Shooting with a truncated series for a quadratic-plus-quartic potential in four dimensions

(a) A particle in four dimensions has H = −∇² + V with V = r⁴/20 + 2r² (ħ²/2m = 1). E₀ is its lowest energy with angular momentum ℓ = 1. Enclose E₀ with a few terms of a Taylor series.
(b) As in (a), with V = r⁴/5 + 2r².
(c) As in (a), with V = r⁴/2 + 2r².

Bounds are rounded outwards (lower ones down, upper ones up). Gaps and percentages come from the rounded numbers as printed.

(a) Writing ψ = rYf(r), with Y a spherical harmonic, makes f a radial function in 6 dimensions, with ∇²f = f″ + 5f′/r and weight r⁵.

Solve (H − E)Pφ = 0 by a series P = Σcₙrⁿ with c₀ = 1, and cut it off, leaving (H − E)Pφ = Rφ. If P > 0 and R ≥ 0, Barta's inequality gives E₀ ≥ E. If R ≤ 0 up to a first zero of P, then Pφ cut off there is a trial state, and E₀ ≤ E.

With E = 17/2 and φ = e^(−3r²/4), n(n + 4)cₙ = (3n − 11/2)cₙ₋₂ − (1/4)cₙ₋₄ + (1/20)cₙ₋₆. So c₂ = (1/2)/12 = 1/24 and c₄ = (13/48 − 1/4)/32 = 1/1536. Stopping there,
  P = r⁴/1536 + r²/24 + 1 > 0
  R = r⁸/30720 + 59r⁶/30720 + 733r⁴/15360 ≥ 0
so E₀ ≥ 17/2 = 8.5.

With E = 9 and φ = e^(−3r²/4), n(n + 4)cₙ = (3n − 6)cₙ₋₂ − (1/4)cₙ₋₄ + (1/20)cₙ₋₆. So c₂ = 0/12 = 0 and c₄ = (−1/4)/32 = −1/128. Stopping there,
  P(4) = 1 − 2 < 0
  −R = r⁸/2560 − r⁶/512 + 7r⁴/160 = (1/2560)r⁴(r² − 5/2)² + 423r⁴/10240 ≥ 0 up to r = 4
so E₀ ≤ 9.

So 8.50 ≤ E₀ ≤ 9.00, a gap of 5.7% of the height above the bottom of the well. Numerically (uncertified) E₀ ≈ 8.766. On the same scale the lower bound misses it by 3.0%, and the upper by 2.7%.

(b) With E = 37/4 and φ = e^(−r²), n(n + 4)cₙ = (4n − 21/4)cₙ₋₂ − 2cₙ₋₄ + (1/5)cₙ₋₆. So c₂ = (11/4)/12 = 11/48 and c₄ = (473/192 − 2)/32 = 89/6144. Stopping there,
  P = 89r⁴/6144 + 11r²/48 + 1 > 0
  R = 89r⁸/30720 + 259r⁶/15360 + 1631r⁴/122880 ≥ 0
so E₀ ≥ 37/4 = 9.25.

With E = 10 and φ = e^(−3r²/4), n(n + 4)cₙ = (3n − 7)cₙ₋₂ − (1/4)cₙ₋₄ + (1/5)cₙ₋₆. So c₂ = (−1)/12 = −1/12 and c₄ = (−5/12 − 1/4)/32 = −1/48. Stopping there,
  P(3) = 1 − 3/4 − 27/16 < 0
  −R = r⁸/240 + 11r⁶/960 + r⁴/120 ≥ 0 up to r = 3
so E₀ ≤ 10.

So 9.25 ≤ E₀ ≤ 10.00, a gap of 7.9% of the height above the bottom of the well. Numerically (uncertified) E₀ ≈ 9.452. On the same scale the lower bound misses it by 2.1%, and the upper by 5.8%.

(c) With E = 10 and φ = e^(−5r²/4), n(n + 4)cₙ = (5n − 5)cₙ₋₂ − (17/4)cₙ₋₄ + (1/2)cₙ₋₆. So c₂ = 5/12 and c₄ = (25/4 − 17/4)/32 = 1/16. Stopping there,
  P = r⁴/16 + 5r²/12 + 1 > 0
  R = r⁸/32 − 11r⁶/192 + 7r⁴/24 = (1/32)r⁴(r² − 11/12)² + 1223r⁴/4608 ≥ 0
so E₀ ≥ 10.

With E = 32/3 and φ = e^(−r²), n(n + 4)cₙ = (4n − 20/3)cₙ₋₂ − 2cₙ₋₄ + (1/2)cₙ₋₆. So c₂ = (4/3)/12 = 1/9 and c₄ = (28/27 − 2)/32 = −13/432. Stopping there,
  P(4) = 1 + 16/9 − 208/27 < 0
  −R = 13r⁸/864 − 25r⁶/216 + 79r⁴/324 = (13/864)r⁴(r² − 50/13)² + 179r⁴/8424 ≥ 0 up to r = 4
so E₀ ≤ 32/3 < 10.67.

So 10.00 ≤ E₀ ≤ 10.67, a gap of 6.4% of the height above the bottom of the well. Numerically (uncertified) E₀ ≈ 10.480. On the same scale the lower bound misses it by 4.6%, and the upper by 1.8%.